Raising a lower bound a few operators at a time: the π and unpaired electrons of the radical cation of thiozone

S₃⁺, the radical cation of thiozone (SMILES S=S=S, with its heavy atoms numbered from the left). It lies in the yz plane. Bond lengths in Å: S2–S3 1.93. We keep 5 electrons in 4 localized ROHF/6-31G orbitals of the doublet, and freeze the other 42. Filled in the mean field: 1 = πx(S2–S3), 2 = px(S1). Half filled: 3 = p(S1). Empty: 4 = πx*(S2–S3).

Let a_p and b_p remove an up and a down electron from orbital p, and E_pq = a_p†a_q + b_p†b_q. Then H = Σ h_pq E_pq + ½ Σ (pq|rs) (E_pq E_rs − δ_qr E_ps) is defined by these rounded integrals, with h_pq = h_qp and (pq|rs) = (qp|rs) = (rs|pq). Any others are set to zero. That can drop small repulsion integrals, apart from their mean field, which we add to h. With that and the rounding, this H is only a model of the active space. Energies are in millihartree.
h11 = −1735, h22 = −1899, h33 = −1907, h44 = −1537, h12 = −118, h14 = −135, h24 = 90
(11|11) = 372, (11|22) = 219, (11|33) = 209, (11|44) = 344, (22|22) = 425, (22|33) = 398, (22|44) = 239, (33|33) = 467, (33|44) = 225, (44|44) = 339
(12|12) = 16, (14|14) = 109, (23|23) = 23, (24|24) = 52, (34|34) = 5
(11|12) = 4, (11|14) = 25, (11|24) = 51, (22|12) = 21, (22|14) = 31, (22|24) = −81, (33|12) = 21, (33|14) = 36, (33|24) = −75, (44|12) = −6, (44|14) = −7, (44|24) = 40
(12|14) = 40, (12|24) = −12, (14|24) = −19, (23|34) = −8

E₀ is the lowest energy of this finite-basis H for N↑ = 3 up and N↓ = 2 down electrons. Write u_p = a_p†a_p and d_p = b_p†b_p for the occupations. ⟨H⟩ is linear in the moments, the expectation values of normal-ordered products, which make up the reduced density matrices (RDMs). As H is real, we can take the state to be real, so that a product and its adjoint have the same moment. Minimizing ⟨H⟩ over all values of the moments that meet a chosen set of necessary conditions is a semidefinite program, and gives a lower bound (the variational 2-RDM method, or bootstrap).

The N-representability conditions that we impose are:
- Sum rules: ⟨(N↑ − 3)X⟩ = ⟨(N↓ − 2)X⟩ = 0, where X is 1, a_p†a_q or b_p†b_q.
- Box bounds: a product of occupations has a moment between 0 and 1, and any other moment is within ±0.5.
- ⟨A†A⟩ ≥ 0 for each single operator A that is a product of one or two creators or annihilators.
- The square O†O has ⟨O†O⟩ ≥ 0 for every real combination O of the operators in a chosen basis, so that their moment matrix ⟨A†B⟩ is positive semidefinite. It has a block for each way of changing N↑ and N↓: a†a (with b†b and 1), a†b, b†a, aa, ba, bb, a†a†, a†b†, b†b†, a, b, a† and b†. Complete blocks give the P (pair), Q (hole pair) and G (particle–hole) conditions.

This H is small enough to diagonalize, so we do that first. To make a trial state, we take the main kets of the exact lowest state, and optimize and round their amplitudes. This trial state, which we don't normalize, gives an upper bound. In its kets, pq creates the singlet pair a_p†b_q† + a_q†b_p†, pp creates a_p†b_p†, and a lone p creates a_p†.
ψ = 50|11 22 3⟩ − 14|22 44 3⟩ − 6|11 44 3⟩ − 6|12 44 3⟩ − 3|11 34 2⟩ + 2|22 34 1⟩
Its energy is U ≈ −6384.813, and its correlation energy, counted from its first ket, is 42. The orbitals hold 1.83, 1.94, 1.00 and 0.22 electrons, each rounded separately. By the gap we mean U minus the lower bound, and by a gain or loss a rise or fall of the lower bound. We also solve with complete blocks beforehand, and use that bound and E₀ to judge our progress and decide when to stop.

We start with the operators that come nearest to annihilating ψ, those whose ⟨A†A⟩ in ψ is under 0.5 times its average over all states with this number and spin:
Block a†a: all but the constant, u1, u2, u3, a4†a1, a4†a2, a4†a3, d1, d2, b3†b1, b3†b2, b4†b1 and b4†b2
Block a†b: all but a1†b2, a1†b4, a4†b1 and a4†b2
Block b†a: all but b3†a1, b3†a2, b3†a3, b4†a1, b4†a2 and b4†a3
Block aa: a4a1, a4a2, a4a3
Block ba: all but b1a1, b2a1, b1a2, b2a2, b1a3 and b2a3
Block bb: all but b2b1 and b4b2
Block a†b†: all but a1†b1†, a1†b3†, a4†b3† and a4†b4†
Block b†b†: all but b1†b3† and b3†b4†
Block a: a4
Block b: b3, b4
Block a†: all but a4†
Block b†: b1†, b2†
The bound is then −6699.

At each step we look for single operators or small groups that would rule out the current minimizer, and shortlist them, mainly by cheap estimates that use ψ. We try each candidate by solving again, and keep the one that raises the bound most per operator. Those that we show or work through are picked afterwards: the winner, and a sample that favours large gains and violations. Choices are made before rounding, and ties or very near ties are broken arbitrarily. Gains, losses and computed bounds follow from the rounded gaps, so a very small gain or loss shows as zero. Moments, matrix entries, weights and other diagnostics are each rounded from unrounded values, so they can disagree in the last digits, or show as zero when small. Numbers are computed in floating point unless they are called proved. Proved bounds are rounded outwards, and the windows between them come from the printed numbers, as do percentages. By the minimizer we mean the optimal moments, taken near their analytic centre if they aren't unique.

The dual solution is a certificate: it writes ⟨H⟩ as the bound plus nonnegative terms, such as weighted squares. A term's slack is its value in ψ, so the slacks add up to the gap and show where the bound, or ψ, falls short. In a tight certificate, an operator's square can therefore have a large weight only if the operator nearly annihilates ψ. A certificate's split into squares isn't unique, so squares that we quote in different places can come from different splits.

Step 1. The gap is 314. We try 43 candidates, and show 12.
(a) The minimizer has ⟨u1d1⟩ = 0.04 (0.90 in ψ), ⟨a1†b1†b4a4⟩ = −0.5 (−0.25 in ψ; coefficient 218 in ⟨H⟩, counting every term with this moment) and ⟨u4d4⟩ = 0.33. For O = b1a1 + 0.8 b4a4,
⟨O†O⟩ = ⟨u1d1⟩ + 0.64⟨u4d4⟩ + 1.6⟨a1†b1†b4a4⟩ = 0.04 + 0.21 − 0.80 = −0.55, against 0.58 in ψ.
Adding b1a1 would constrain ⟨a1†b1†b4a4⟩, whose box-bound term has slack 55. It gains 95.
(b) The minimizer has ⟨u4⟩ = 0.82 (0.11 in ψ), ⟨a2†b2†b4a4⟩ = −0.5 (−0.11 in ψ; coefficient 104 in ⟨H⟩), ⟨u2d2⟩ = 0.27 (0.96 in ψ), ⟨u2⟩ = 0.71, ⟨d2⟩ = 0.48 and ⟨d4⟩ = 0.50. For O = a4†b4† + 0.9 a2†b2†,
⟨O†O⟩ = [1 − ⟨u4⟩ − ⟨d4⟩ + ⟨u4d4⟩] + 0.81[1 − ⟨u2⟩ − ⟨d2⟩ + ⟨u2d2⟩] + 1.8⟨a2†b2†b4a4⟩ = 0.01 + 0.06 − 0.90 = −0.83, against 0.70 in ψ.
Adding a4†b4† would constrain ⟨a2†b2†b4a4⟩, ⟨a1†b2†b4a4⟩ and ⟨a2†b1†b4a4⟩, whose box-bound terms have slack 41 + 15 + 15 = 71. It gains 84.
(c) The minimizer has ⟨a3†b2†b3a4⟩ = 0.5 (0.05 in ψ; coefficient −16 in ⟨H⟩), ⟨u3d2⟩ = 0.26 (0.97 in ψ), ⟨u3⟩ = 0.75, ⟨d3⟩ = 0.70 and ⟨u4d3⟩ = 0.55. For O = a3†b2† − a4†b3†,
⟨O†O⟩ = [1 − ⟨u3⟩ − ⟨d2⟩ + ⟨u3d2⟩] + [1 − ⟨u4⟩ − ⟨d3⟩ + ⟨u4d3⟩] − 2⟨a3†b2†b3a4⟩ = 0.03 + 0.03 − 1.00 = −0.94, against 0.79 in ψ.
Adding a4†b3† would constrain ⟨a3†b2†b3a4⟩, whose box-bound term has slack 7. It gains 11.
Gains from other candidates: u3 → 6; a4†a2 → 67; b3†b2 → 8; a1†b4 → 28; a4†b2 → 62; b3†a2 → 1; b1a2 → 16; a1†b3† → 6; a4† → 0.
We keep b1a1, which takes a pair from πx(S2–S3). The new certificate has b1a1 in the square of b1a1 + 0.8 b4a4 + 0.32 b4a2 + 0.24 b2a4 + …, with weight 136, and its cross terms with b1a1 supply all of the coefficient 218 of ⟨a1†b1†b4a4⟩ in ⟨H⟩.

In tables, O combines the new operators, and perhaps some already in the basis, so that its square has a negative average at the minimizer.

Step 2. The gap is 219.1. We try 44 candidates, and show 7.
Slack in each block or other part of the certificate, leaving out any that rounds to zero: box bounds 86, single operators 32, a†a 10, a†b 4, ba 83, a†b† 4.
Terms with most slack, taking at most one from each block: the square of b1a1 + 0.74 b4a4 + 0.3 b4a2 + 0.21 b2a4 + … with weight 134 has 81; 104(0.5 + ⟨a2†b2†b4a4⟩) has 41; the square of a4†b2 with weight 19 has 17.
The off-diagonal moments that lower the minimizer's energy most, relative to ψ, are ⟨u2b2†b4⟩ = 0.47 (0.05 in ψ; coefficient −162 in ⟨H⟩), ⟨b1†b2⟩ = 0.33 (0.05 in ψ; coefficient −236 in ⟨H⟩) and ⟨u3b2†b4⟩ = 0.5 (0.05 in ψ; coefficient −150 in ⟨H⟩).
The minimizer has ⟨u3b2†b4⟩ = 0.5 (0.05 in ψ; coefficient −150 in ⟨H⟩), ⟨u3⟩ = 0.71 (1.00 in ψ), ⟨u3b1†b2⟩ = 0.26 (0.04 in ψ; coefficient 42 in ⟨H⟩), ⟨u3d1⟩ = 0.49, ⟨u3d2⟩ = 0.15, ⟨u3d4⟩ = 0.40 and ⟨u3b1†b4⟩ = 0.11. For O = b4†a3 + 0.9 b2†a3 + 0.8 b1†a3,
⟨O†O⟩ = [⟨u3⟩ − ⟨u3d4⟩] + 0.81[⟨u3⟩ − ⟨u3d2⟩] + 0.64[⟨u3⟩ − ⟨u3d1⟩] − 1.8⟨u3b2†b4⟩ − 1.6⟨u3b1†b4⟩ − 1.44⟨u3b1†b2⟩ = 0.31 + 0.45 + 0.14 − 0.90 − 0.18 − 0.37 = −0.55, against 0.86 in ψ.
Adding b4†a3 gains 2.3.
Other candidates:
add | O | ⟨O†O⟩ | in ψ | gain
b4†b2 | b4†b2 + 0.9 a2†a4 | −0.67 | 0.71 | 56.0
a4†b2 | a2†b4 − a4†b2 | −1.0 | 0.70 | 60.0
b4†a1 | b2†a4 + b4†a1 + 0.5 b4†a4 | −0.36 | 0.71 | 8.5
a2a1 | a2a1 + a4a1 − 0.4 a4a2 | −0.11 | 0.89 | 0.4
b2a1, b1a2, b2a2 | b4a4 + 0.8 b2a2 − 0.6 b1a2 − 0.5 b2a1 | −1.6 | 0.82 | 83.7
a4†b4† | a2†b2† + a4†b4† | −0.90 | 0.68 | 99.9
We keep a4†b4†, which puts a pair into πx*(S2–S3). The new certificate has a4†b4† in the square of a2†b2† + 0.72 a4†b4† − 0.6 a1†b4† − 0.58 a4†b1† + …, with weight 72, and its cross terms with a4†b4† supply all of the coefficient 104 of ⟨a2†b2†b4a4⟩ in ⟨H⟩.

If a square averages to −v at the minimizer, forcing it up to zero should raise the bound by about kv²/2, where k is its stiffness. A new operator often gains more than that, since it allows other squares too. One extra solve gives the stiffness of every square: 1/k = gᵀ(∇²Φ)⁻¹g, where g is the gradient of that average with respect to the independent moments, and Φ = −μ Σ log det is the interior-point solver's barrier, summed over the blocks and scalar inequalities, at the central path's point with μ = gap/200. These estimates can be a poor guide, so we leave them out at steps where box bounds account for much of the gap.

Step 3. The gap is 119.2. We try 38 candidates, and show 12.
Slack by part: box bounds 8, single operators 27, a†a 10, a†b 2, ba 54, a†b† 18.
Terms with most slack: the square of b4a4 + 0.94 b1a1 + 0.41 b4a2 + 0.4 b2a4 + … with weight 115 has 54; the square of a2†b2† + 0.65 a4†b4† + 0.3 a3†b3† − 0.29 a1†b4† + … with weight 82 has 16.
(a) The minimizer has ⟨u1d1⟩ = 0.25 (0.90 in ψ), ⟨u4⟩ = 0.72 (0.11 in ψ), ⟨d1a1†a4⟩ = −0.18 (0.01 in ψ; coefficient 50 in ⟨H⟩), ⟨u1⟩ = 0.72, ⟨d1⟩ = 0.53, ⟨u4d1⟩ = 0.31 and ⟨a1†a4⟩ = 0.04. For O = a1†b1† + 0.9 a4†b1†,
⟨O†O⟩ = [1 − ⟨u1⟩ − ⟨d1⟩ + ⟨u1d1⟩] + 0.81[1 − ⟨u4⟩ − ⟨d1⟩ + ⟨u4d1⟩] + 1.8[⟨d1a1†a4⟩ − ⟨a1†a4⟩] = 0.00 + 0.05 − 0.40 = −0.35, against 0.053 in ψ.
Adding a1†b1† would give the enlarged matrix the lowest eigenvalue −0.39, whose eigenvector's square has stiffness 280, which suggests a gain of 21. It gains 44.6.
(b) The minimizer has ⟨a3†b2†b3a4⟩ = 0.5 (0.05 in ψ; coefficient −16 in ⟨H⟩), ⟨u3d2⟩ = 0.11 (0.97 in ψ), ⟨d3⟩ = 0.76 (0.00 in ψ), ⟨u3⟩ = 0.73, ⟨d2⟩ = 0.34 and ⟨u4d3⟩ = 0.49. For O = a3†b2† − a4†b3†,
⟨O†O⟩ = [1 − ⟨u3⟩ − ⟨d2⟩ + ⟨u3d2⟩] + [1 − ⟨u4⟩ − ⟨d3⟩ + ⟨u4d3⟩] − 2⟨a3†b2†b3a4⟩ = 0.04 + 0.01 − 1.00 = −0.95, against 0.79 in ψ.
Adding a4†b3† would give eigenvalue −0.50 and stiffness 280, so we expect 35. It gains 9.4.
(c) The minimizer has ⟨u3d3⟩ = 0.49 (0.00 in ψ) and ⟨u4d2⟩ = 0.34. For O = a4†b2 + 0.8 a3†b3,
⟨O†O⟩ = [⟨d2⟩ − ⟨u4d2⟩] + 0.64[⟨d3⟩ − ⟨u3d3⟩] − 1.6⟨a3†b2†b3a4⟩ = 0.00 + 0.17 − 0.80 = −0.63, against 0.80 in ψ.
Adding a4†b2 would give eigenvalue −0.41 and stiffness 420, so we expect 35. It gains 12.9.
Gains from other candidates: the constant → 2.0; u1 → 11.3; u2 → 1.9; a4†a3 → 3.7; b3†b2 → 6.8; b4†b1 → 1.6; a1†b4 → 3.1; a1†a2† and a1†a4† → 18.5; a1†a2†, a1†a4† and a2†a4† → 20.9.
We keep a1†b1†, which puts a pair into πx(S2–S3). To see why a1†b1† and a4†b4† go together, note that a1†b1†|22 44 3⟩ = a4†b4†|11 22 3⟩. These kets have amplitudes −14 and 50 in ψ, so they cancel in a1†b1† + 0.28 a4†b4†. Its square averages to 0 in ψ, against 0.069 for a1†b1† alone. The new certificate has a1†b1† in the square of a1†b1† + 0.3 a4†b4† + 0.11 a2†b4† + 0.08 a4†b1† + …, with weight 302, and its cross terms with a1†b1† supply 183 of the coefficient 218 of ⟨a1†b1†b4a4⟩ in ⟨H⟩.

Step 4. The gap is 74.6. We try 37 candidates.
Terms with most slack: the square of a2†b2† + 0.74 a4†b4† − 0.48 a1†b4† − 0.31 a1†b2† + … with weight 72 has 16; the square of a4†b2 with weight 15 has 14.
Off the diagonal, the energy is lowered most by ⟨b1†b2⟩ = 0.33 (0.05 in ψ; coefficient −236 in ⟨H⟩), ⟨d3a2†a4⟩ = 0.18 (0.00 in ψ; coefficient −150 in ⟨H⟩) and ⟨d1a2†a4⟩ = −0.23 (−0.01 in ψ; coefficient 102 in ⟨H⟩).
As a check, we then solve for each operator not yet in block a†a, with these gains: the constant → 8.3; u1 → 13.3; u2 → 6.7; u3 → 2.8; a4†a1 → 2.2; a4†a2 → 7.8; a4†a3 → 0.2; d1 → 16.4; d2 → 1.9; b3†b1 → 0.2; b3†b2 → 7.6; b4†b1 → 0.1; b4†b2 → 8.5.
And for each not yet in block a†b: a1†b2 → 0.6; a1†b4 → 4.2; a4†b1 → 14.2; a4†b2 → 17.8.
And for each not yet in block b†a: b3†a1 → 1.1; b3†a2 → 1.2; b3†a3 → 5.1; b4†a1 → 0.0; b4†a2 → 0.0; b4†a3 → 0.0.
And for each not yet in block ba: b2a1 → 11.3; b1a2 → 10.3; b2a2 → 0.8; b1a3 → 0.0; b2a3 → 3.6.
And for each not yet in block bb: b2b1 → 2.3; b4b2 → 1.8.
And for each not yet in block a†b†: a1†b3† → 2.8; a4†b3† → 13.3.
And for each not yet in block b†b†: b1†b3† → 1.8; b3†b4† → 2.3.
The best of these is also the best of our candidates. We keep a4†b2, which moves an electron from px(S1) to πx*(S2–S3) and flips its spin.

Step 5. The gap is 56.8. We try 32 candidates, and show 12.
Slack by part: box bounds 1, single operators 2, a†a 11, a†b 21, ba 10, bb 1, a†b† 10, b†b† 1.
(a) The minimizer has ⟨d1⟩ = 0.49 (0.92 in ψ), ⟨d1a2†a4⟩ = −0.20 (−0.01 in ψ; coefficient 102 in ⟨H⟩), ⟨u2d1⟩ = 0.47 and ⟨u4d1⟩ = 0.18. For O = a2†b1 − 0.5 a4†b1,
⟨O†O⟩ = [⟨d1⟩ − ⟨u2d1⟩] + 0.25[⟨d1⟩ − ⟨u4d1⟩] + ⟨d1a2†a4⟩ = 0.020 + 0.078 − 0.200 = −0.102, against 0.23 in ψ.
Adding a4†b1 would give eigenvalue −0.20 and stiffness 67, so we expect 1.3. It gains 7.7.
(b) The minimizer has ⟨d3⟩ = 0.76 (0.00 in ψ), ⟨u2⟩ = 0.80, ⟨u4⟩ = 0.58, ⟨u2d3⟩ = 0.58, ⟨u4d3⟩ = 0.48, ⟨a2†a4⟩ = −0.07 and ⟨d3a2†a4⟩ = 0.12. For O = a2†b3† − 0.7 a4†b3†,
⟨O†O⟩ = [1 − ⟨u2⟩ − ⟨d3⟩ + ⟨u2d3⟩] + 0.49[1 − ⟨u4⟩ − ⟨d3⟩ + ⟨u4d3⟩] − 1.4[⟨d3a2†a4⟩ − ⟨a2†a4⟩] = 0.020 + 0.069 − 0.266 = −0.177, against 0.45 in ψ.
Adding a4†b3† would give eigenvalue −0.15 and stiffness 340, so we expect 3.8. It gains 4.4.
(c) The minimizer has ⟨u3u4⟩ = 0.39 (0.11 in ψ) and ⟨u3a2†a4⟩ = 0.11 (−0.01 in ψ; coefficient −134 in ⟨H⟩). For A = a3†a4, B = a3†a2, C = b3†b2 and D = b3†b4,
⟨A†A⟩ = ⟨u4⟩ − ⟨u3u4⟩ = 0.190
⟨A†B⟩ = ⟨a2†a4⟩ − ⟨u3a2†a4⟩ = −0.183, ⟨B†B⟩ = ⟨u2⟩ − ⟨u2u3⟩ = 0.190
⟨A†C⟩ = ⟨a3†b2†b3a4⟩ = 0.099, ⟨B†C⟩ = ⟨a2†b3†b2a3⟩ = −0.003, ⟨C†C⟩ = ⟨d2⟩ − ⟨d2d3⟩ = 0.24
⟨A†D⟩ = ⟨a3†b4†b3a4⟩ = −0.024, ⟨B†D⟩ = ⟨a2†b3†b4a3⟩ = 0.033, ⟨C†D⟩ = ⟨b2†b4⟩ − ⟨d3b2†b4⟩ = −0.107, ⟨D†D⟩ = ⟨d4⟩ − ⟨d3d4⟩ = 0.13
So O = A + 0.9B − 0.5C − 0.4D has ⟨O†O⟩ = −0.048, against 0.22 in ψ.
Adding b3†b2 would give eigenvalue −0.028 and stiffness 460, so we expect 0.2. It gains 0.3.
Gains from other candidates: u1 → 7.0; u1, u3, a4†a2 and d1 → 37.2; d1 → 8.5; d2 → 0.1; b2a1 → 5.2; b1a2 → 5.4; b2b1 → 0.5; a1†a3†, a2†a3† and a3†a4† → 13.7; a2†a3† and a3†a4† → 13.5.
We keep u1, u3, a4†a2 and d1. Note that d1|11 22 3⟩ = u3|11 22 3⟩. So this ket of ψ is annihilated by d1 − u3. Its square averages to 0.087 in ψ, against 0.92 for d1 alone. The new certificate has u3 in the square of d1 − 0.98 u3 + 0.77 d4 + 0.5 a2†a4 + 0.3 a4†a2 + …, with weight 84, and its cross terms with u3 supply all of the coefficient −134 of ⟨u3a2†a4⟩ in ⟨H⟩.

Step 6. The gap is 19.59. We try 22 candidates, and show 10.
Terms with most slack: the square of d1 − 0.86 u3 + 0.76 b2†b4 + 0.66 d4 + … with weight 92 has 7; the square of a2†b4 − 0.33 a3†b3 + 0.25 a2†b2 − 0.25 a4†b2 + … with weight 93 has 2.5; the square of a1†b2† + 0.85 a1†b4† − 0.82 a1†b1† + 0.7 a2†b1† + … with weight 39 has 2.4.
add | lowest eigenvector of the enlarged matrix | eigenvalue −v | eigenvector's square in ψ | k | kv²/2 | gain
1 | 0.4 b2†b4 + 0.4 d1 + 0.3 d4 − 0.6 + … | −0.020 | 0.015 | 16000 | 3.2 | 6.30
u2 | 0.5 u2 − 0.4 b2†b4 − 0.4 d1 − 0.3 d4 + … | −0.053 | 0.019 | 2000 | 2.8 | 6.30
a4†a1 | 0.7 b2†b4 − 0.5 b1†b4 − 0.3 a4†a1 + 0.2 a4†a2 + … | −0.068 | 0.032 | 830 | 1.9 | 4.18
a4†a3 | 0.6 a1†a3 + 0.5 a2†a3 − 0.4 b1†b3 + 0.1 a4†a3 + … | −0.0046 | 0.021 | 87 | <0.01 | 0.00
d2 | 0.5 d2 + 0.4 d3 − 0.4 b2†b4 − 0.3 u1 + … | −0.039 | 0.029 | 3600 | 2.7 | 6.30
a4†b1 | 0.8 a2†b4 + 0.3 a2†b2 + 0.3 a4†b1 + 0.2 a1†b1 + … | −0.074 | 0.041 | 600 | 1.6 | 6.13
b2a1, b1a2 | 0.8 b4a4 + 0.3 b1a1 − 0.3 b2a1 − 0.3 b4a1 + … | −0.082 | 0.050 | 2400 | 8.1 | 7.62
a1†a4†, a2†a4† | 0.7 a1†a4† + 0.7 a2†a4† | −0.019 | 0 | 3100 | 0.56 | 0.59
a1†b3† | 0.8 a2†b3† + 0.6 a1†b3† − 0.1 a3†b4† + 0.03 a3†b2† + … | −0.039 | 0.0073 | 1600 | 1.2 | 1.80
a4†b3† | 0.7 a2†b3† + 0.6 a3†b2† − 0.3 a3†b4† − 0.2 a4†b3† + … | −0.013 | 0.029 | 120 | 0.01 | 0.42
We keep the constant.

Step 7. The gap is 13.29. We try 21 candidates, and show 12.
Slack by part: a†a 7.5, a†b 2.7, ba 1.8, a†b† 1.3.
Terms with most slack: the square of d1 + 0.8 u1 + 0.72 d4 − 1.81 + … with weight 131 has 5.3; the square of a2†b4 − 0.34 a3†b3 − 0.28 a4†b4 − 0.26 a4†b2 + … with weight 84 has 2.5; the square of b1a4 − b4a4 + 0.94 b4a1 − 0.65 b2a4 + … with weight 34 has 1.8.
(a) The minimizer has ⟨u4⟩ = 0.220 (0.11 in ψ), ⟨u3a2†a4⟩ = 0.037 (−0.01 in ψ; coefficient −134 in ⟨H⟩), ⟨u2u3⟩ = 0.877 (0.97 in ψ), ⟨u2⟩ = 0.918, ⟨u3⟩ = 0.959, ⟨u3u4⟩ = 0.179 and ⟨a2†a4⟩ = 0.015. For O = a2†a3† + a3†a4†,
⟨O†O⟩ = [1 − ⟨u2⟩ − ⟨u3⟩ + ⟨u2u3⟩] + [1 − ⟨u3⟩ − ⟨u4⟩ + ⟨u3u4⟩] + 2[⟨a2†a4⟩ − ⟨u3a2†a4⟩] = 0.000 + 0.000 − 0.044 = −0.044, against 0 in ψ.
Adding a2†a3† and a3†a4† would give eigenvalue −0.023 and stiffness 6400, so we expect 1.7. They gain 1.74.
(b) The minimizer has ⟨a1†b2†b4a4⟩ = 0.17 (0.11 in ψ; coefficient −38 in ⟨H⟩) and ⟨d4b1†b2⟩ = 0.023 (0.045 in ψ; coefficient 26 in ⟨H⟩). For A = b1†b4, B = b2†b4, C = a4†a1 and D = a4†a2,
⟨A†A⟩ = ⟨d4⟩ − ⟨d1d4⟩ = 0.091
⟨A†B⟩ = −⟨d4b1†b2⟩ = −0.023, ⟨B†B⟩ = ⟨d4⟩ − ⟨d2d4⟩ = 0.066
⟨A†C⟩ = ⟨a1†b1†b4a4⟩ = −0.229, ⟨B†C⟩ = ⟨a1†b2†b4a4⟩ = 0.175, ⟨C†C⟩ = ⟨u1⟩ − ⟨u1u4⟩ = 0.78
⟨A†D⟩ = ⟨a2†b1†b4a4⟩ = 0.15, ⟨B†D⟩ = ⟨a2†b2†b4a4⟩ = −0.12, ⟨C†D⟩ = ⟨a1†a2⟩ − ⟨u4a1†a2⟩ = 0.01, ⟨D†D⟩ = ⟨u2⟩ − ⟨u2u4⟩ = 0.78
So O = A − 0.9B + 0.5C − 0.3D has ⟨O†O⟩ = −0.093, against 0.025 in ψ.
Adding a4†a1 would give eigenvalue −0.061 and stiffness 1400, so we expect 2.6. It gains 5.74.
Gains from other candidates: b4†b2 → 1.55; a1†b2 → 2.91; b2a1 → 2.57; b2a1, b1a2 and b2a2 → 7.72; b1a2 → 2.04; b2a2 → 0.53; a1†a2† and a1†a4† → 1.74; a1†a2† and a2†a4† → 0.29; a1†a4† and a2†a4† → 0.32; a4†b3† → 1.00.
We keep a4†a1, which moves an electron from πx(S2–S3) to πx*(S2–S3). Note that b1†b4|22 44 3⟩ = a4†a1|11 22 3⟩. These kets have amplitudes −14 and 50 in ψ, so they cancel in b1†b4 + 0.28 a4†a1. Its square averages to 0.014 in ψ, against 0.083 for b1†b4 alone.

Step 8. The gap is 7.55. We try 22 candidates.
Slack by part: a†a 4.5, a†b 2.2, ba 0.4, a†b† 0.5.
Terms with most slack: the square of d1 + 0.72 u4 + 0.71 b2†b4 − 1.51 + … with weight 138 has 3.0; the square of a2†b4 − 0.37 a3†b3 − 0.29 a4†b4 + 0.27 a2†b2 + … with weight 84 has 1.9.
As a check, we then solve for each operator not yet in block a†a, with these gains: u2 → 0.00; a4†a3 → 0.00; d2 → 0.00; b3†b1 → 0.00; b3†b2 → 0.05; b4†b1 → 1.64; b4†b2 → 1.37.
And for each not yet in block a†b: a1†b2 → 0.93; a1†b4 → 0.59; a4†b1 → 2.23.
And for each not yet in block ba: b2a1 → 0.47; b1a2 → 0.41; b2a2 → 0.20; b1a3 → 0.00; b2a3 → 0.00.
And for each not yet in block a†b†: a1†b3† → 0.15; a4†b3† → 0.53.
The best of these is also the best of our candidates. We keep a4†b1, which moves an electron from πx(S2–S3) to πx*(S2–S3) and flips its spin. Note that a2†b4|12 44 3⟩ = a4†b1|11 22 3⟩. These kets have amplitudes −6 and 50 in ψ, so they cancel in a2†b4 + 0.12 a4†b1. Its square averages to 0.013 in ψ, against 0.025 for a2†b4 alone. The new certificate has a4†b1 in the square of a2†b4 + 0.31 a2†b2 − 0.28 a4†b4 + 0.11 a4†b1 + …, with weight 141, and its cross terms with a4†b1 supply −32 of the coefficient −38 of ⟨a2†b1†b4a4⟩ in ⟨H⟩.

Step 9. The gap is 5.32. We try 22 candidates, and show 6.
Terms with most slack: the square of d1 + 0.82 b2†b4 + 0.79 d4 − 1.15 + … with weight 102 has 2.5; the square of a2†b4 − 0.85 a3†b3 + 0.4 a2†b2 − 0.31 a4†b2 + … with weight 39 has 0.9; the square of b1a4 − 0.68 b2a4 − 0.66 b4a4 + 0.51 b4a1 + … with weight 25 has 0.6.
add | eigenvector | −v | in ψ | k | kv²/2 | gain
b4†b1, b4†b2 | 0.7 a1†a4 − 0.3 a2†a4 + 0.3 d3 − 0.3 b2†b4 + … | −0.028 | 0.010 | 3800 | 1.5 | 3.22
a1†b2 | 0.7 a1†b2 − 0.5 a1†b1 + 0.4 a2†b1 + 0.3 a3†b3 + … | −0.023 | 0.010 | 75 | 0.02 | 0.81
a1†b4 | 0.8 a1†b4 + 0.4 a4†b4 − 0.2 a4†b1 − 0.2 a2†b4 + … | −0.035 | 0.0010 | 1000 | 0.61 | 1.46
b2a1, b1a2, b2a2 | 0.9 b4a4 − 0.3 b4a1 + 0.2 b1a1 + 0.2 b4a2 + … | −0.023 | 0.0033 | 3400 | 0.90 | 1.34
b1a2 | 0.7 b4a4 − 0.5 b1a4 − 0.4 b4a1 − 0.07 b1a2 + … | −0.0034 | 0.010 | 18000 | 0.10 | 0.16
a4†b3† | 0.9 a3†b2† + 0.3 a3†b1† + 0.3 a2†b3† − 0.2 a4†b3† + … | −0.018 | 0.018 | 2400 | 0.39 | 0.59
We keep b4†b1 and b4†b2. Note that a1†a4|22 44 3⟩ = b4†b1|11 22 3⟩. These kets have amplitudes −14 and 50 in ψ, so they cancel in a1†a4 + 0.28 b4†b1. Its square averages to 0.013 in ψ, against 0.082 for a1†a4 alone.

Step 10. The gap is 2.101. We try 14 candidates, and show 8.
Terms with most slack: the square of d1 + 0.88 d4 + 0.72 a2†a4 − 1.28 + … with weight 110 has 1.1; the square of a3†b3 − 0.57 a2†b4 + 0.44 a2†b1 − 0.41 a2†b2 + … with weight 45 has 0.5.
add | eigenvector | −v | in ψ | k | kv²/2 | gain
a1†b4 | 0.8 a1†b4 + 0.3 a3†b3 + 0.3 a2†b2 − 0.2 a4†b1 + … | −0.015 | 0.0017 | 86 | 0.010 | 0.557
b2a1, b1a2, b2a2 | 0.9 b4a4 + 0.2 b1a1 + 0.2 b1a4 − 0.2 b2a4 + … | −0.0063 | 0.0024 | 3500 | 0.069 | 0.116
b2a1, b2a2 | 0.7 b4a4 + 0.5 b1a4 − 0.4 b2a4 − 0.2 b4a1 + … | −0.0011 | 0.0091 | 3600 | 0.002 | 0.002
a1†a2†, a1†a4† | 0.7 a1†a2† + 0.7 a1†a4† | −0.0087 | 0 | 10000 | 0.38 | 0.515
a1†a3†, a3†a4† | 0.7 a1†a3† + 0.7 a3†a4† | −0.0025 | 0 | 13000 | 0.041 | 0.063
a1†a4†, a2†a4† | 0.7 a1†a4† + 0.7 a2†a4† | −0.00050 | 0 | 11000 | 0.001 | 0.002
a2†a3†, a3†a4† | 0.7 a2†a3† + 0.7 a3†a4† | −0.0087 | 0 | 10000 | 0.38 | 0.515
a4†b3† | 0.9 a3†b2† + 0.4 a3†b1† + 0.2 a2†b3† − 0.1 a4†b3† + … | −0.012 | 0.010 | 2700 | 0.19 | 0.338
We keep a1†b4, which moves an electron from πx*(S2–S3) to πx(S2–S3) and flips its spin. The operator a1†b4 + 1.9 a2†b4 puts an electron into the combination of orbitals φ1 + 1.9φ2 (where φ_p is orbital p), which already holds 1.00 up electrons. So its square averages to only 0.013 in ψ, against 0.082 for a1†b4 alone. The new certificate has a1†b4 in the square of a1†b4 + 0.37 a2†b2 + 0.32 a2†b4 − 0.23 a4†b1 + …, with weight 79, and its cross terms with a1†b4 supply 36 of the coefficient 218 of ⟨a1†b1†b4a4⟩ in ⟨H⟩.

Step 11. The gap is 1.544. We try 14 candidates, and show 8.
Slack by part: a†a 0.86, a†b 0.50, a†b† 0.18.
Terms with most slack: the square of d1 + 0.78 d4 + 0.72 b2†b4 − 1.3 + … with weight 119 has 0.80; the square of a3†b3 − 0.53 a2†b4 − 0.39 a2†b2 + 0.28 a2†b1 + … with weight 50 has 0.47.
(a) The minimizer has ⟨d1⟩ = 0.896 (0.915 in ψ) and ⟨d2⟩ = 0.93 (0.97 in ψ). For A = a2†b1 and B = a1†b2,
⟨A†A⟩ = ⟨d1⟩ − ⟨u2d1⟩ = 0.0124
⟨A†B⟩ = −⟨a1†b1†b2a2⟩ = −0.0308, ⟨B†B⟩ = ⟨d2⟩ − ⟨u1d2⟩ = 0.060
So O = A + 0.5B has ⟨O†O⟩ = −0.0034, against 0.00035 in ψ.
Adding a1†b2 would give eigenvalue −0.0042 and stiffness 230, so we expect 0.002. It gains 0.091.
(b) The minimizer has ⟨u3d2⟩ = 0.92 (0.97 in ψ) and ⟨a3†b2†b3a4⟩ = 0.12 (0.05 in ψ; coefficient −16 in ⟨H⟩). For A = a3†b2† and B = a4†b3†,
⟨A†A⟩ = 1 − ⟨u3⟩ − ⟨d2⟩ + ⟨u3d2⟩ = 0.010
⟨A†B⟩ = ⟨a3†b2†b3a4⟩ = 0.124, ⟨B†B⟩ = 1 − ⟨u4⟩ − ⟨d3⟩ + ⟨u4d3⟩ = 0.84
So O = A − 0.15B has ⟨O†O⟩ = −0.0083, against 0.0073 in ψ.
Adding a4†b3† would give eigenvalue −0.012 and stiffness 3000, so we expect 0.22. It gains 0.369.
(c) The minimizer has ⟨u4⟩ = 0.135 (0.112 in ψ) and ⟨u3a2†a4⟩ = 0.002 (−0.011 in ψ; coefficient −134 in ⟨H⟩). For A = a3†a4†, B = a2†a3† and C = a1†a3†,
⟨A†A⟩ = 1 − ⟨u3⟩ − ⟨u4⟩ + ⟨u3u4⟩ = 0
⟨A†B⟩ = ⟨a2†a4⟩ − ⟨u3a2†a4⟩ = −0.0042, ⟨B†B⟩ = 1 − ⟨u2⟩ − ⟨u3⟩ + ⟨u2u3⟩ = 0
⟨A†C⟩ = ⟨a1†a4⟩ − ⟨u3a1†a4⟩ = −0.003, ⟨B†C⟩ = −⟨a1†a2⟩ + ⟨u3a1†a2⟩ = 0.000, ⟨C†C⟩ = 1 − ⟨u1⟩ − ⟨u3⟩ + ⟨u1u3⟩ = 0
So O = A + 0.9B + 0.5C has ⟨O†O⟩ = −0.011, against 0 in ψ.
Adding a1†a3†, a2†a3† and a3†a4† would give eigenvalue −0.0050 and stiffness 23000, so we expect 0.29. They gain 0.334.
Gains from other candidates: b3†a3 and b4†a2 → 0.007; a1†a2† and a1†a4† → 0.221; a1†a2†, a1†a4† and a2†a4† → 0.334; a1†a2† and a2†a4† → 0.048; a1†b3† → 0.172.
We keep a4†b3†, which puts a pair into p(S1) and πx*(S2–S3). The new certificate has a4†b3† in the square of a3†b2† − 0.45 a3†b4† + 0.38 a2†b3† − 0.09 a4†b3† + …, with weight 60, and its cross terms with a4†b3† supply −10 of the coefficient −16 of ⟨a3†b2†b3a4⟩ in ⟨H⟩.

Step 12. The gap is 1.175. We try 9 candidates, and show 7.
(a) The minimizer has ⟨u2u3⟩ = 0.955 (0.970 in ψ) and ⟨u3a1†a2⟩ = 0.039 (0.042 in ψ; coefficient 42 in ⟨H⟩). For A = a1†a3† and B = a2†a3†,
⟨A†A⟩ = 1 − ⟨u1⟩ − ⟨u3⟩ + ⟨u1u3⟩ = 0
⟨A†B⟩ = −⟨a1†a2⟩ + ⟨u3a1†a2⟩ = −0.0016, ⟨B†B⟩ = 1 − ⟨u2⟩ − ⟨u3⟩ + ⟨u2u3⟩ = 0
So O = A + B has ⟨O†O⟩ = −0.0032, against 0 in ψ.
Adding a1†a3† and a2†a3† would give eigenvalue −0.0016 and stiffness 16000, so we expect 0.020. They gain 0.022.
(b) The minimizer has ⟨a2†a4⟩ = −0.002 (−0.011 in ψ; coefficient 180 in ⟨H⟩) and ⟨u4⟩ = 0.127 (0.112 in ψ). For A = a1†a2† and B = a1†a4†,
⟨A†A⟩ = 1 − ⟨u1⟩ − ⟨u2⟩ + ⟨u1u2⟩ = 0
⟨A†B⟩ = −⟨a2†a4⟩ + ⟨u1a2†a4⟩ = −0.0042, ⟨B†B⟩ = 1 − ⟨u1⟩ − ⟨u4⟩ + ⟨u1u4⟩ = 0
So O = A + B has ⟨O†O⟩ = −0.0084, against 0 in ψ.
Adding a1†a2† and a1†a4† would give eigenvalue −0.0042 and stiffness 30000, so we expect 0.26. They gain 0.342.
(c) The minimizer has ⟨d3⟩ = 0.06 (0.00 in ψ). For A = a2†b3†, B = a3†b4† and C = a1†b3†,
⟨A†A⟩ = 1 − ⟨u2⟩ − ⟨d3⟩ + ⟨u2d3⟩ = 0.0213
⟨A†B⟩ = ⟨a2†b3†b4a3⟩ = 0.0140, ⟨B†B⟩ = 1 − ⟨u3⟩ − ⟨d4⟩ + ⟨u3d4⟩ = 0.009
⟨A†C⟩ = −⟨a1†a2⟩ + ⟨d3a1†a2⟩ = −0.0391, ⟨B†C⟩ = ⟨a1†b3†b4a3⟩ = −0.0182, ⟨C†C⟩ = 1 − ⟨u1⟩ − ⟨d3⟩ + ⟨u1d3⟩ = 0.071
So O = A − 0.6B + 0.4C has ⟨O†O⟩ = −0.0034, against 0.0014 in ψ.
Adding a1†b3† would give eigenvalue −0.0025 and stiffness 190, so we expect 0.001. It gains 0.093.
Gains from other candidates: b3†b2 → 0.003; a1†b2 → 0.099; a1†a3† and a3†a4† → 0.000; a1†a4† and a2†a4† → 0.022.
We keep a1†a2† and a1†a4†.

With 17 operators added, the bound is −6385.646 and the gap is 0.833. We stop here, because little is left to gain in this way.

To judge what completing one block would gain, we can add up kv²/2 over the negative eigenvectors that it would have at the last minimizer:
block | lowest eigenvalue | Σ kv²/2 | gain
a†a | −0.00054 | <0.001 | 0.000
a†b | −0.0054 | 0.004 | 0.189
b†a | 0.0044 | 0 | 0.000
aa | 0.015 | 0 | 0.000
ba | 0.0009 | 0 | 0.000
bb | 0.0001 | 0 | 0.000
a†a† | −0.0020 | 0.10 | 0.067
a†b† | −0.0013 | <0.001 | 0.033
b†b† | 0.0001 | 0 | 0.000
Completing every block, which gives all of P, Q and G, would leave a gap of 0.608. Adding the T1 and T2 conditions as well, ⟨O†O + OO†⟩ ≥ 0 for every cubic O, would leave 0.249.

To see which of the first 11 choices still matter, we take each out of the final basis in turn:
operators | gain when added | loss if removed now
b1a1 | 95 | 0.000
a4†b4† | 99.9 | 9.17
a1†b1† | 44.6 | 9.25
a4†b2 | 17.8 | 1.896
u1, u3, a4†a2, d1 | 37.2 | 18.46
1 | 6.30 | 3.17
a4†a1 | 5.74 | 0.689
a4†b1 | 2.23 | 0.968
b4†b1, b4†b2 | 3.22 | 1.390
a1†b4 | 0.557 | 0.239
a4†b3† | 0.369 | 0.490

The sum-of-squares certificate for the conditions that we chose, rounded to rational numbers and verified in exact arithmetic, proves E₀ ≥ −6385.647. These are some of its main squares:
weight | operator | slack
271 | a1†b1† + 0.28 a4†b4† + 0.24 a1†b4† + 0.2 a2†b4† + … | 0.02
202 | a2†b4 + 0.27 a2†b2 − 0.25 a4†b4 − 0.16 a2†b1 + … | 0.02
129 | d1 + 0.69 d4 + 0.67 b2†b4 − 1.45 + … | 0.57
77 | a1†b4 + 0.32 a1†b1 − 0.27 a4†b1 + 0.24 a2†b1 + … | 0.01
66 | a2†b2† − 0.34 a1†b4† + 0.16 a2†b1† − 0.14 a2†b4† + … | 0.002
28 | a2†a4 + 0.93 a1†a4 − 0.53 b2†b1 + 0.67 + … | 0.03
Since a2†b2† puts an electron into the nearly full px(S1), it nearly annihilates ψ, and its square averages to only 0.013 there.

With the trial state, we have proved −6385.647 ≤ E₀ ≤ −6384.813, a window of 0.834, or 2.0% of ψ's correlation energy. Our earlier diagonalization gave E₀ ≈ −6385.062, so the lower bound is off by 0.585 and the upper by 0.249.